Bounds from concavity in the t–J model on the two-leg ladder at n = 3/8

Spin-½ electrons move on an infinite one-dimensional lattice with sites A and B in each cell, and the operators c are projected so that no site is doubly occupied. Each cell's bonds, with the far end's cell offset in brackets, are of two types:
  α (legs): A–A(1), B–B(1), with t = 1, J = 0.3
  β (rungs): A–B, with t = 0.7, J = 0.15
Each site has three bonds.

  H = Σ_bonds [−t T_ij + J(S_i·S_j − (1/4) n_i n_j)],

with T_ij = Σ_σ (c†_iσ c_jσ + h.c.), n_i = n_i↑ + n_i↓ and S_i the spin at i. There are n = 3/8 electrons per site, or 3/4 per cell, and e is the ground-state energy per site. Let x = 0.7 be the hopping on the β bonds. What do energy bounds at other values of x prove about w = ⟨∂H/∂x⟩ per site, in any ground state at x = 0.7?

Bounds on e and w are rounded outwards (lower ones down, upper ones up). Gaps come from the printed numbers.

Here w = −0.5⟨T_ij on β bonds⟩, averaged over equivalent terms. The ground state at x = 0.7 is a trial state at any other x, so e(x) ≤ e(0.7) + (x − 0.7)w. A lower bound at a larger x therefore limits w from below, and one at a smaller x from above.

Lower bounds come from Anderson's argument. In a symmetry-averaged state equivalent terms have equal means, so one cell of H − μ Σ n_i has the same mean as any cluster operator h with the same total coefficient for each type of term. That mean is at least the lowest level of h over all particle numbers. All sites are equivalent. The coefficients are optimized on the sites A0 B0 A1 B1 A2, and then on A0 B0 A1 B1 A2 B2 A3 B3 A4 B4, there with T_ij and S_i·S_j allowed on further pairs, in 5 s a point. Sites are named by position, so B1 is site B of cell 1. Upper bounds are from matrix-product states of bond dimension up to 56. The gap between the two is given relative to the energy that the upper bound gains over uncorrelated sites, filled at random.

At x = 0.7, with sites numbered from 1 as listed, the coefficients on five sites, at μ = −1.33, round to
  h = −0.93 T_13 − 0.34 T_24 − 0.73 T_35 − 0.05 T_12 − 0.65 T_34 + 0.22 S_1·S_3 + 0.35 S_2·S_4 + 0.03 S_3·S_5 + 0.04 S_1·S_2 + 0.11 S_3·S_4 − 0.07 n_1 n_3 − 0.26 n_2 n_4 + 0.18 n_3 n_5 + 0.0225 n_1 n_2 − 0.06 n_3 n_4 + 0.43 n_1 + 0.37 n_2 + 1.08 n_3 + 0.57 n_4 + 0.21 n_5.
With 0, 1, 2, … electrons the lowest levels are about 0.00, −0.682, −0.681, −0.39, 0.05, 2.04. The proved minimum gives e ≥ [−0.6822 − 1.33 × 0.75]/2 ≥ −0.840.

At x = 1.4, the coefficients on five sites, at μ = −1.84, round to
  h = −1.2 T_13 − 0.4 T_24 − 0.4 T_35 − 0.39 T_12 − 1.01 T_34 + 0.51 S_1·S_3 + 0.13 S_2·S_4 − 0.04 S_3·S_5 − 0.02 S_1·S_2 + 0.17 S_3·S_4 − 0.46 n_1 n_3 + 0.04 n_2 n_4 + 0.27 n_3 n_5 + 0.1125 n_1 n_2 − 0.15 n_3 n_4 + 0.93 n_1 + 0.43 n_2 + 1.43 n_3 + 0.75 n_4 + 0.14 n_5.
The levels are about 0.00, −0.698, −0.696, −0.29, 0.86, 3.00. The proved minimum gives e ≥ [−0.6978 − 1.84 × 0.75]/2 ≥ −1.039.

The table's other lower bounds, including all those on 10 sites, come from separate certificates that are not shown. Unless stated otherwise, what follows uses the better lower bound in each row.
x | lower bound, 5 sites | lower bound, 10 sites | upper bound | uncorrelated sites | gap
0 | −0.702 | −0.641 | – | – | –
0.175 | −0.724 | −0.644 | – | – | –
0.35 | −0.756 | −0.664 | −0.629 | −0.013 | 5.7%
0.525 | −0.796 | −0.697 | – | – | –
0.7 | −0.840 | −0.736 | −0.704 | −0.013 | 4.6%
1.05 | −0.936 | −0.829 | – | – | –
1.4 | −1.039 | −0.933 | −0.904 | −0.013 | 3.3%
2.1 | −1.259 | −1.160 | – | – | –
2.8 | −1.489 | −1.401 | – | – | –

The chords from x = 0.7 are:
  to 0: w ≤ (−0.704 + 0.641)/0.7 ≤ −0.090
  to 0.175: w ≤ (−0.704 + 0.644)/0.525 ≤ −0.114
  to 0.35: w ≤ (−0.704 + 0.664)/0.35 ≤ −0.114
  to 0.525: w ≤ (−0.704 + 0.697)/0.175 ≤ −0.040
  to 1.05: w ≥ (−0.829 + 0.704)/0.35 ≥ −0.358
  to 1.4: w ≥ (−0.933 + 0.704)/0.7 ≥ −0.328
  to 2.1: w ≥ (−1.160 + 0.704)/1.4 ≥ −0.326
  to 2.8: w ≥ (−1.401 + 0.704)/2.1 ≥ −0.332
So −0.326 ≤ w ≤ −0.114, from x = 2.1 and 0.175. The trial state has −0.249 (uncertified). With five sites the range is −0.374 to −0.002. The short chord to 1.05 is not the best, and over so small a step the gap 0.032 amounts to 0.091 in w.

At x = 0.35 the best chords go to 1.05 and 0: w ≥ (−0.829 + 0.629)/0.7 ≥ −0.286 and w ≤ (−0.629 + 0.641)/0.35 ≤ 0.035, against −0.164 in the trial state.
At x = 1.4 the best chords go to 2.8 and 0.7: w ≥ (−1.401 + 0.904)/1.4 ≥ −0.355 and w ≤ (−0.904 + 0.736)/0.7 ≤ −0.240, against −0.313 in the trial state.
These two ranges overlap, so they do not prove that w changes at all. Concavity also fills in the table: e(0.875) is at least the average of −0.736 and −0.829, so at least −0.783, and at most −0.704 + 0.175 × (−0.114) ≤ −0.723.